Order of two Bloch levels at Γ in an orthorhombic lattice with space group Pba2

A particle in the infinite continuum has H = −∇² + V, with

V = 0.2 C₁ − 0.3 C₂ − 0.6 C₃ + 0.2 C₄
C₁ = cos z
C₂ = sin z
C₃ = cos x cos y cos z
C₄ = sin 2x sin y

The coordinates are the phases bᵢ·r of the cell's reciprocal basis, so ∇² = ∂x² + 1.5∂y² + 2∂z², with energies in units of ħ²b₁²/2m. Reciprocal vectors G = (h, j, l) have integer entries, and |G|² = h² + 1.5j² + 2l².

At Bloch vector k = (0, 0, 0), sector A is even under (x, y, z) → (−x, −y, z), and odd under (−x + π, y + π, z). Sector B is even under (−x + π, y + π, z), and odd under (−x, −y, z). Bound their lowest levels, E_A and E_B, and Δ = E_B − E_A.

Bounds are rounded outwards (lower ones down, upper ones up). Percentages, and bounds on Δ for this V, come from the printed numbers.

Term by term V ≥ −(0.2×1 + 0.3×1 + 0.6×1 + 0.2×1) = −1.3, and subdividing the cell proves V ≥ v = −0.855.

Sector A has symmetrized waves of kinetic energy 1, 1.5, 2.5, …, of which 13 are needed.

function | kinetic energy t | mean square
f₁ = cos x | 1 | 1/2
f₂ = sin x sin y | 2.5 | 1/4
f₃ = cos x cos z | 3 | 1/4
f₄ = cos x sin z | 3 | 1/4
f₅ = cos y cos z | 3.5 | 1/4
f₆ = sin x sin y sin z | 4.5 | 1/8
f₇ = cos 2x cos y cos z | 7.5 | 1/8
f₈ = cos x cos 2z | 9 | 1/4
f₉ = cos x sin 2z | 9 | 1/4
f₁₀ = cos y sin 2z | 9.5 | 1/4
f₁₁ = sin 3x sin y | 10.5 | 1/4
f₁₂ = sin 3x sin y sin z | 12.5 | 1/8
f₁₃ = cos 2x cos y sin 2z | 13.5 | 1/8

C₁f₁ = f₃
C₂f₁ = f₄
C₃f₁ = (1/2) f₅ + (1/2) f₇
C₄f₁ = (1/2) f₂ + (1/2) f₁₁
Vf₁ = 0.1 f₂ + 0.2 f₃ − 0.3 f₄ − 0.3 f₅ − 0.3 f₇ + 0.1 f₁₁
C₁f₄ = (1/2) f₉
C₂f₄ = (1/2) f₁ − (1/2) f₈
C₃f₄ = (1/4) f₁₀ + (1/4) f₁₃
C₄f₄ = (1/2) f₆ + (1/2) f₁₂
Vf₄ = −0.15 f₁ + 0.1 f₆ + 0.15 f₈ + 0.1 f₉ − 0.15 f₁₀ + 0.1 f₁₂ − 0.15 f₁₃

So f₁ has energy θ = 1, and squared couplings (after normalization) w₂ = 0.1²/2 = 0.005, w₃ = 0.2²/2 = 0.02, w₄ = 0.3²/2 = 0.045, w₅ = 0.3²/2 = 0.045, w₇ = 0.3²/4 = 0.0225 and w₁₁ = 0.1²/2 = 0.005. Orthogonal to f₁ and f₄, H ≥ t + v ≥ 1.5 − 0.855 = 0.645. So E = 0.644 is a lower bound if the Schur complement of H − E on f₁ and f₄ is nonnegative. Each other function lowers that by at most the product of its couplings over t + v − E, which leaves 1/2 × [[a, b], [b, c]], with
a = 0.356 − 0.005/1.001 − 0.02/1.501 − 0.045/2.001 − 0.0225/6.001 − 0.005/9.001 ≥ 0.3108
c = 1.178 − 0.0025/3.001 − 0.01625/7.501 − 0.01125/8.001 − 0.0025/11.001 − 0.005625/12.001 ≥ 1.1728
b = −0.15
As a > 0 and ac ≥ b², E_A ≥ 0.644. From above, f₁ + u f₄ has energy (1 − 0.3 u + 1.5 u²)/(1 + 0.5 u²), and u = 0.15 gives E_A ≤ 0.978.

Sector B starts at t = 1, 2.5, 3, …, of which eleven are needed.

function | t | mean square
g₁ = sin x | 1 | 1/2
g₂ = cos x sin y | 2.5 | 1/4
g₃ = sin x sin z | 3 | 1/4
g₄ = sin x cos z | 3 | 1/4
g₅ = cos x sin y sin z | 4.5 | 1/8
g₆ = sin 2x cos y cos z | 7.5 | 1/8
g₇ = sin x sin 2z | 9 | 1/4
g₈ = sin x cos 2z | 9 | 1/4
g₉ = cos 3x sin y | 10.5 | 1/4
g₁₀ = cos 3x sin y sin z | 12.5 | 1/8
g₁₁ = sin 2x cos y sin 2z | 13.5 | 1/8

C₁g₁ = g₄
C₂g₁ = g₃
C₃g₁ = (1/2) g₆
C₄g₁ = (1/2) g₂ − (1/2) g₉
Vg₁ = 0.1 g₂ − 0.3 g₃ + 0.2 g₄ − 0.3 g₆ − 0.1 g₉
C₁g₃ = (1/2) g₇
C₂g₃ = (1/2) g₁ − (1/2) g₈
C₃g₃ = (1/4) g₁₁
C₄g₃ = (1/2) g₅ − (1/2) g₁₀
Vg₃ = −0.15 g₁ + 0.1 g₅ + 0.1 g₇ + 0.15 g₈ − 0.1 g₁₀ − 0.15 g₁₁

Here θ = 1, and w₂ = 0.1²/2 = 0.005, w₃ = 0.3²/2 = 0.045, w₄ = 0.2²/2 = 0.02, w₆ = 0.3²/4 = 0.0225 and w₉ = 0.1²/2 = 0.005. Keeping g₁ and g₃, with E = 0.9495 below 2.5 − 0.855:
a = 0.0505 − 0.005/0.6955 − 0.02/1.1955 − 0.0225/5.6955 − 0.005/8.6955 ≥ 0.02205
c = 1.02525 − 0.0025/2.6955 − 0.01625/7.1955 − 0.0025/10.6955 − 0.005625/11.6955 ≥ 1.02134
b = −0.15
As a > 0 and ac ≥ b², E_B ≥ 0.9495. From above, g₁ + u g₃ has energy (1 − 0.3 u + 1.5 u²)/(1 + 0.5 u²), and u = 0.15 gives E_B ≤ 0.9778.

So far −0.0285 ≤ Δ ≤ 0.3338, which leaves the order open. Now let P project on a sector's n functions of least kinetic energy, listed above or not. Ritz's upper bound ignores the rest. Schur's lower bound keeps the couplings to them, but lowers V to −0.855 among them. Aronszajn's lowers W = V + 0.855 ≥ 0 to WP(PWP)⁻¹PW, and also bounds the second level, which Temple's inequality needs.

sector | n | Ritz (upper) | Schur | Aronszajn | Temple | (upper − best lower)/splitting | time
A | 1 | 1.00 | 0.64 | 0.64 | no bound | 1915% | 4 ms
A | 3 | 0.997 | 0.910 | 0.919 | 0.660 | 415% | 5 ms
A | 7 | 0.9462 | 0.9412 | 0.9413 | 0.8859 | 26% | 5 ms
A | 18 | 0.94255 | 0.94177 | 0.94178 | 0.92905 | 4.1% | 6 ms
A | 41 | 0.94184133 | 0.94184034 | 0.94184035 | 0.94180560 | 0.0052% | 10 ms
A | 93 | 0.94184040 | 0.94184038 | 0.94184038 | 0.94183996 | 0.00011% | 27 ms
B | 1 | 1.000 | 0.934 | 0.939 | 0.851 | 324% | 5 ms
B | 4 | 0.9649 | 0.9600 | 0.9601 | 0.9456 | 26% | 4 ms
B | 9 | 0.9647 | 0.9600 | 0.9601 | 0.9460 | 24% | 5 ms
B | 22 | 0.960676 | 0.960636 | 0.960636 | 0.960376 | 0.21% | 7 ms
B | 50 | 0.96063938 | 0.96063902 | 0.96063902 | 0.96063436 | 0.0019% | 12 ms

Hence 0.01879862 ≤ Δ ≤ 0.01879900, and A is lower. Among all the levels at this k (uncertified), E_A is band 2 and E_B is band 3.

First-order perturbation theory gives Δ = 0, missing the splitting. Second order gives 1 − 0.005/1.5 − 0.065/2 − 0.045/2.5 − 0.0225/6.5 − 0.005/9.5 ≈ 0.94218 for A, which is provably too high, by about 1.8% of |Δ|. For B it gives 1 − 0.005/1.5 − 0.065/2 − 0.0225/6.5 − 0.005/9.5 ≈ 0.96018, which is provably too low, by about 2.4% of |Δ|.

With λV in place of V, the two unrounded second-order sums predict Δ ≈ 0.018 λ².

λ | predicted | certified Δ
−1 | 0.0180 | [0.0187, 0.0188]
0.25 | 0.00113 | [0.00112, 0.00113]
0.5 | 0.00450 | [0.00455, 0.00456]
1 | 0.0180 | [0.0187, 0.0188]
2 | 0.0720 | [0.0816, 0.0817]
4 | 0.288 | [0.332, 0.333]